A lower bound worked in full for ZnF⁻, (4e, 4o)

The bond length is set to 1.86 Å. H is the Coulomb Hamiltonian of 4 electrons in the 4 natural orbitals of a ¹A₁ CASSCF/def2-SVP solution, with 18 inner orbitals (11 a₁, 1 a₂, 3 b₁, 3 b₂) kept full.

Orbitals (C2v labels; outer means beyond the valence shells):
1 (b₁), 2 (b₂): F 2pπ
3 (b₁), 4 (b₂): outer F pπ

With E_pq = Σ_σ a†_pσ a_qσ, and leaving out the constant energy of the nuclei and inner orbitals, H = Σ h_pq E_pq + ½ Σ (pq|rs)(E_pq E_rs − δ_qr E_ps). The integrals below, rounded to whole millihartrees (mEh), define this finite model, whose lower bounds say nothing about the continuum. Those not related to them by permutation symmetry are zero.
h₁₁ = −2624, h₂₂ = −2624, h₃₃ = −953, h₄₄ = −953, h₁₃ = 666, h₂₄ = 666
(11|11) = 847, (22|22) = 847, (33|33) = 648, (44|44) = 648, (11|22) = 764, (11|33) = 718, (11|44) = 659, (22|33) = 659, (22|44) = 718, (33|44) = 592
(12|12) = 41, (13|13) = 184, (14|14) = 19, (23|23) = 19, (24|24) = 184, (34|34) = 28
(11|13) = −243, (11|24) = −216, (12|14) = −13, (12|23) = −13, (12|34) = 29, (13|22) = −216, (13|24) = 146, (13|33) = −195, (13|44) = −178, (14|23) = 19, (14|34) = −8, (22|24) = −243, (23|34) = −8, (24|33) = −178, (24|44) = −195

Enclose its lowest singlet energy E by a trial state and a certificate short enough to check.

Energy bounds are rounded outwards (lower ones down, upper ones up), and floors on eigenvalues and the certificate's constant are rounded down. Gaps come from the printed energies.

The determinant Φ with occupations |2200⟩ has E₀ = 2h₁₁ + 2h₂₂ + (11|11) + (22|22) + 4(11|22) − 2(12|12) = −5828. These orthogonal functions have its spin:
E₃₁E₄₂Φ, with squared norm 4 and coupling to Φ 4(13|24) − 2(14|23) = 546
E₃₁²Φ/2, with coupling to Φ (13|13) = 184, lies −2h₁₁ + 2h₃₃ − (11|11) + (33|33) − 4(11|22) + 4(22|33) + 2(12|12) − 2(23|23) = 2767 above it
E₄₂²Φ/2, with coupling to Φ (24|24) = 184
On Φ and these, H − E₀ has the lower triangle [0; 546, 12394; 184, 526, 2767; 184, 526, 0, 2767]. The coefficients 1, −0.04, −0.06, −0.06 give E ≤ −5828 − 43.0376/1.0136 ≤ −5870.46. Full CI, which is numerically exact, gives E ≤ −5871.717, so the correlation energy E₀ − E is 43.717 mEh.

On 4 electrons, H is a sum over pairs of K = (h + h′)/3 + v, where h and h′ act on the pair's two electrons and v is their repulsion. A singlet has on average 3 singlet and 3 triplet pairs. Each costs at least K's lowest eigenvalue for its spin (the D condition). The normalized pair 11 has 2×(−2624)/3 + 847 = −902.3, and 12 has (−2624 − 2624)/3 + 764 ± 41. Here are K's blocks, as rounded lower triangles, each with a floor on its eigenvalues that was proved by exact elimination.
Singlet 11, 13, 22, 24, 33, 44: [−902.3; −29.7, −290.3; 41.0, −18.4, −902.3; −18.4, 48.0, −29.7, −290.3; 184.0, 38.2, 19.0, −11.3, 12.7; 19.0, −11.3, 184.0, 38.2, 28.0, 12.7] ≥ −972.5
Singlet 12, 14, 23, 34: [−944.3; −7.0, −514.3; −7.0, 175.0, −514.3; 165.0, 36.0, 36.0, −15.3] ≥ −973.4
Triplet 12, 14, 23, 34: [−1026.3; 19.0, −552.3; −19.0, −117.0, −552.3; 127.0, 52.0, −52.0, −71.3] ≥ −1043.5
Triplet 13, 24: [−658.3; 10.0, −658.3] ≥ −668.4
So E ≥ −3×973.4 − 3×1043.5 = −6050.7, a gap of 409% of the correlation energy.

Holes give the Q condition. The full shell has the Fock elements F₁₁ = −2624 + 847 + 2×764 − 41 + 2×718 − 184 + 2×659 − 19 = 2261, F₂₂ = −2624 + 847 + 2×764 − 41 + 2×659 − 19 + 2×718 − 184 = 2261, F₃₃ = −953 + 648 + 2×718 − 184 + 2×659 − 19 + 2×592 − 28 = 3402, F₄₄ = −953 + 648 + 2×659 − 19 + 2×718 − 184 + 2×592 − 28 = 3402, F₁₃ = −539 and F₂₄ = −539, and the energy tr(h + F) = 4172. Its 4 holes have −F for h and the same repulsion, and form 3 singlet and 3 triplet pairs.
Singlet 11, 13, 22, 24, 33, 44: [−660.3; −89.6, −985.7; 41.0, −18.4, −660.3; −18.4, 48.0, −89.6, −985.7; 184.0, −21.7, 19.0, −11.3, −1620.0; 19.0, −11.3, 184.0, −21.7, 28.0, −1620.0] ≥ −1676.0
Singlet 12, 14, 23, 34: [−702.3; −49.3, −1209.7; −49.3, 175.0, −1209.7; 165.0, −6.3, −6.3, −1648.0] ≥ −1676.0
Triplet 12, 14, 23, 34: [−784.3; −23.3, −1247.7; 23.3, −117.0, −1247.7; 127.0, 9.7, −9.7, −1704.0] ≥ −1721.8
Triplet 13, 24: [−1353.7; 10.0, −1353.7] ≥ −1363.7
So E ≥ 4172 − 3×1676.0 − 3×1721.8 = −6021.4, a gap of 342%.

Subtracting squares first does better. Let γ_pq = ⟨E_pq⟩ and Γ_pq,rs = Σ_στ ⟨a†_pσ a†_qτ a_sτ a_rσ⟩ = Γ_qp,sr = Γ_rs,pq in a real state, so that ⟨H⟩ = Σ h_pq γ_pq + ½ Σ (pr|qs) Γ_pq,rs. ‖B‖² is ⟨B†B⟩ summed over any spin components, P†_pq = a†_p↑a†_q↓ + a†_q↑a†_p↓ (one term if p = q), and σ_pq = a†_p σ a_q with Pauli's matrices.
s₁ = ‖E₁₃ + 0.9E₂₄ + 0.14E₄₂ + 0.13E₃₁‖² = 0.0169γ₁₁ + 0.0196γ₂₂ + γ₃₃ + 0.81γ₄₄ + 1.0169Γ₁₃,₃₁ + 0.8296Γ₂₄,₄₂ + 0.26Γ₁₁,₃₃ + 0.514Γ₁₂,₃₄ + 1.8364Γ₁₄,₃₂ + 0.252Γ₂₂,₄₄
s₂ = ‖E₂₃ + 0.46E₁₄ − 0.21E₂₁‖² = 0.0441γ₁₁ + γ₃₃ + 0.2116γ₄₄ − 0.42γ₁₃ + 0.0441Γ₁₂,₂₁ + 0.2116Γ₁₄,₄₁ + Γ₂₃,₃₂ − 0.1932Γ₁₁,₂₄ − 0.42Γ₁₂,₂₃ + 0.92Γ₁₃,₄₂
s₃ = ‖P†₁₁ + 0.19P†₂₂ + 0.08P†₃₃ + 0.03P†₄₄‖² = 1.0434 − γ₁₁ − 0.0361γ₂₂ − 0.0064γ₃₃ − 0.0009γ₄₄ + 0.5Γ₁₁,₁₁ + 0.01805Γ₂₂,₂₂ + 0.0032Γ₃₃,₃₃ + 0.00045Γ₄₄,₄₄ + 0.19Γ₁₁,₂₂ + 0.08Γ₁₁,₃₃ + 0.03Γ₁₁,₄₄ + 0.0152Γ₂₂,₃₃ + 0.0057Γ₂₂,₄₄ + 0.0024Γ₃₃,₄₄
s₄ = ‖E₁₂ + 0.74E₃₄ − 0.17E₁₄‖² = γ₂₂ + 0.5765γ₄₄ − 0.34γ₂₄ + Γ₁₂,₂₁ + 0.0289Γ₁₄,₄₁ + 0.5476Γ₃₄,₄₃ − 0.34Γ₁₂,₄₁ + 1.48Γ₁₄,₂₃ − 0.2516Γ₁₄,₄₃
s₅ = ‖σ₁₁ + 0.93σ₁₃‖² = 3γ₁₁ + 2.5947γ₃₃ + 5.58γ₁₃ − 3Γ₁₁,₁₁ − 1.7298Γ₁₃,₁₃ − 0.8649Γ₁₃,₃₁ − 5.58Γ₁₁,₁₃
s₆ = ‖P†₂₂ − 0.99P†₂₄‖² = 2.9602 − 1.9801γ₂₂ − 0.9801γ₄₄ + 1.98γ₂₄ + 0.5Γ₂₂,₂₂ + 0.9801Γ₂₄,₂₄ + 0.9801Γ₂₄,₄₂ − 1.98Γ₂₂,₂₄
s₇ = ‖σ₂₃ + 0.54σ₁₂‖² = 0.8748γ₂₂ + 3γ₃₃ − 0.5832Γ₁₂,₁₂ − 0.2916Γ₁₂,₂₁ − 2Γ₂₃,₂₃ − Γ₂₃,₃₂ − 3.24Γ₁₃,₂₂
s₈ = ‖E₂₄ − 0.9E₁₃ + 0.02E₄₂‖² = 0.0004γ₂₂ + 0.81γ₃₃ + γ₄₄ + 0.81Γ₁₃,₃₁ + 1.0004Γ₂₄,₄₂ − 0.036Γ₁₂,₃₄ − 1.8Γ₁₄,₃₂ + 0.04Γ₂₂,₄₄
s₉ = ‖E₂₁ + 0.24E₂₃ − 0.06E₁₄‖² = γ₁₁ + 0.0576γ₃₃ + 0.0036γ₄₄ + 0.48γ₁₃ + Γ₁₂,₂₁ + 0.0036Γ₁₄,₄₁ + 0.0576Γ₂₃,₃₂ − 0.12Γ₁₁,₂₄ + 0.48Γ₁₂,₂₃ − 0.0288Γ₁₃,₄₂
s₁₀ = ‖P†₂₂ − 0.2P†₁₁ + 0.08P†₄₄ + 0.01P†₃₃‖² = 1.0465 − 0.04γ₁₁ − γ₂₂ − 0.0001γ₃₃ − 0.0064γ₄₄ + 0.02Γ₁₁,₁₁ + 0.5Γ₂₂,₂₂ + 0.00005Γ₃₃,₃₃ + 0.0032Γ₄₄,₄₄ − 0.2Γ₁₁,₂₂ − 0.002Γ₁₁,₃₃ − 0.016Γ₁₁,₄₄ + 0.01Γ₂₂,₃₃ + 0.08Γ₂₂,₄₄ + 0.0008Γ₃₃,₄₄

In ⟨H⟩ − 467s₁ − 104s₂ − 272s₃ − 86s₄ − 9.2s₅ − 26.6s₆ − 8s₇ − 87.7s₈ − 34s₉ − 63s₁₀, these coefficients change:
constant: −1.0434×272 − 2.9602×26.6 − 1.0465×63 ≥ −428.48
γ₁₁: −2624 − 0.0169×467 − 0.0441×104 + 272 − 3×9.2 − 34 + 0.04×63 ≈ −2423.56
γ₂₂: −2624 − 0.0196×467 + 0.0361×272 − 86 + 1.9801×26.6 − 0.8748×8 − 0.0004×87.7 + 63 ≈ −2600.7
γ₃₃: −953 − 467 − 104 + 0.0064×272 − 2.5947×9.2 − 3×8 − 0.81×87.7 − 0.0576×34 + 0.0001×63 ≈ −1643.12
γ₄₄: −953 − 0.81×467 − 0.2116×104 + 0.0009×272 − 0.5765×86 + 0.9801×26.6 − 87.7 − 0.0036×34 + 0.0064×63 ≈ −1463.96
γ₁₃: 1332 + 0.42×104 − 5.58×9.2 − 0.48×34 ≈ 1308.02
γ₂₄: 1332 + 0.34×86 − 1.98×26.6 ≈ 1308.57
Γ₁₁,₁₁: 423.5 − 0.5×272 + 3×9.2 − 0.02×63 = 313.84
Γ₁₂,₁₂: 764 + 0.5832×8 ≈ 768.67
Γ₁₂,₂₁: 41 − 0.0441×104 − 86 + 0.2916×8 − 34 ≈ −81.25
Γ₁₃,₁₃: 718 + 1.7298×9.2 ≈ 733.91
Γ₁₃,₃₁: 184 − 1.0169×467 + 0.8649×9.2 − 0.81×87.7 ≈ −353.97
Γ₁₄,₄₁: 19 − 0.2116×104 − 0.0289×86 − 0.0036×34 ≈ −5.61
Γ₂₂,₂₂: 423.5 − 0.01805×272 − 0.5×26.6 − 0.5×63 ≈ 373.79
Γ₂₃,₂₃: 659 + 2×8 = 675
Γ₂₃,₃₂: 19 − 104 + 8 − 0.0576×34 ≈ −78.96
Γ₂₄,₂₄: 718 − 0.9801×26.6 ≈ 691.93
Γ₂₄,₄₂: 184 − 0.8296×467 − 0.9801×26.6 − 1.0004×87.7 ≈ −317.23
Γ₃₃,₃₃: 324 − 0.0032×272 − 0.00005×63 ≈ 323.13
Γ₃₄,₄₃: 28 − 0.5476×86 ≈ −19.09
Γ₄₄,₄₄: 324 − 0.00045×272 − 0.0032×63 ≈ 323.68
Γ₁₁,₁₃: −486 + 5.58×9.2 ≈ −434.66
Γ₁₁,₂₂: 41 − 0.19×272 + 0.2×63 = 1.92
Γ₁₁,₂₄: −26 + 0.1932×104 + 0.12×34 ≈ −1.83
Γ₁₁,₃₃: 184 − 0.26×467 − 0.08×272 + 0.002×63 ≈ 40.95
Γ₁₁,₄₄: 19 − 0.03×272 + 0.016×63 ≈ 11.85
Γ₁₂,₂₃: −26 + 0.42×104 − 0.48×34 = 1.36
Γ₁₂,₃₄: 292 − 0.514×467 + 0.036×87.7 ≈ 55.12
Γ₁₂,₄₁: −26 + 0.34×86 = 3.24
Γ₁₃,₂₂: −26 + 3.24×8 = −0.08
Γ₁₃,₄₂: 38 − 0.92×104 + 0.0288×34 ≈ −56.7
Γ₁₄,₂₃: 58 − 1.48×86 = −69.28
Γ₁₄,₃₂: 292 − 1.8364×467 + 1.8×87.7 ≈ −407.74
Γ₁₄,₄₃: −16 + 0.2516×86 ≈ 5.64
Γ₂₂,₂₄: −486 + 1.98×26.6 ≈ −433.33
Γ₂₂,₃₃: 19 − 0.0152×272 − 0.01×63 ≈ 14.24
Γ₂₂,₄₄: 184 − 0.252×467 − 0.0057×272 − 0.04×87.7 − 0.08×63 ≈ 56.22
Γ₃₃,₄₄: 28 − 0.0024×272 − 0.0008×63 ≈ 27.3
Sharing each, unrounded, among its equal moments gives new integrals, and a new K.
Singlet 11, 13, 22, 24, 33, 44: [−988.03; 0.95, −975.62; 1.92, −0.06, −986.22; −1.29, 0.65, 2.02, −980.18; 40.95, 32.53, 14.24, −11.31, −449.16; 11.85, −11.31, 56.22, 32.66, 27.30, −328.62] ≥ −991.46
Singlet 12, 14, 23, 34: [−987.34; 3.72, −642.45; 2.68, −238.51, −818.56; 46.56, 42.82, 32.10, −462.79] ≥ −991.46
Triplet 12, 14, 23, 34: [−824.83; 0.48, −631.23; −1.32, 169.23, −660.65; 8.56, 37.19, −48.10, −424.60] ≥ −825.02
Triplet 13, 24: [−267.67; 57.35, −345.73] ≥ −376.08
So E ≥ −428.48 − 3×991.46 − 3×825.02 = −5877.92, a gap of 14%, and with the short trial state −5877.92 ≤ E ≤ −5870.46.

What each square buys, with the weights optimized afresh each time:
square | E ≥ with those up to it | E ≥ with all but it
s₁ | −5979.6 | −5980.0
s₂ | −5975.6 | −5892.6
s₃ | −5965.2 | −5959.4
s₄ | −5913.0 | −5898.7
s₅ | −5894.0 | −5888.2
s₆ | −5886.4 | −5886.7
s₇ | −5881.7 | −5881.3
s₈ | −5881.3 | −5879.6
s₉ | −5881.3 | −5881.3
s₁₀ | −5877.7 | −5881.3

A semidefinite program over all squares of aa, a†a† and a†a (DQG) certifies −5872.087 (a gap of 0.85%, in 0.02 s). Adding T1 and T2′, the sums of two squares of cubic operators whose three-electron terms cancel, gives −5871.784 (a gap of 0.15%, in 0.04 s).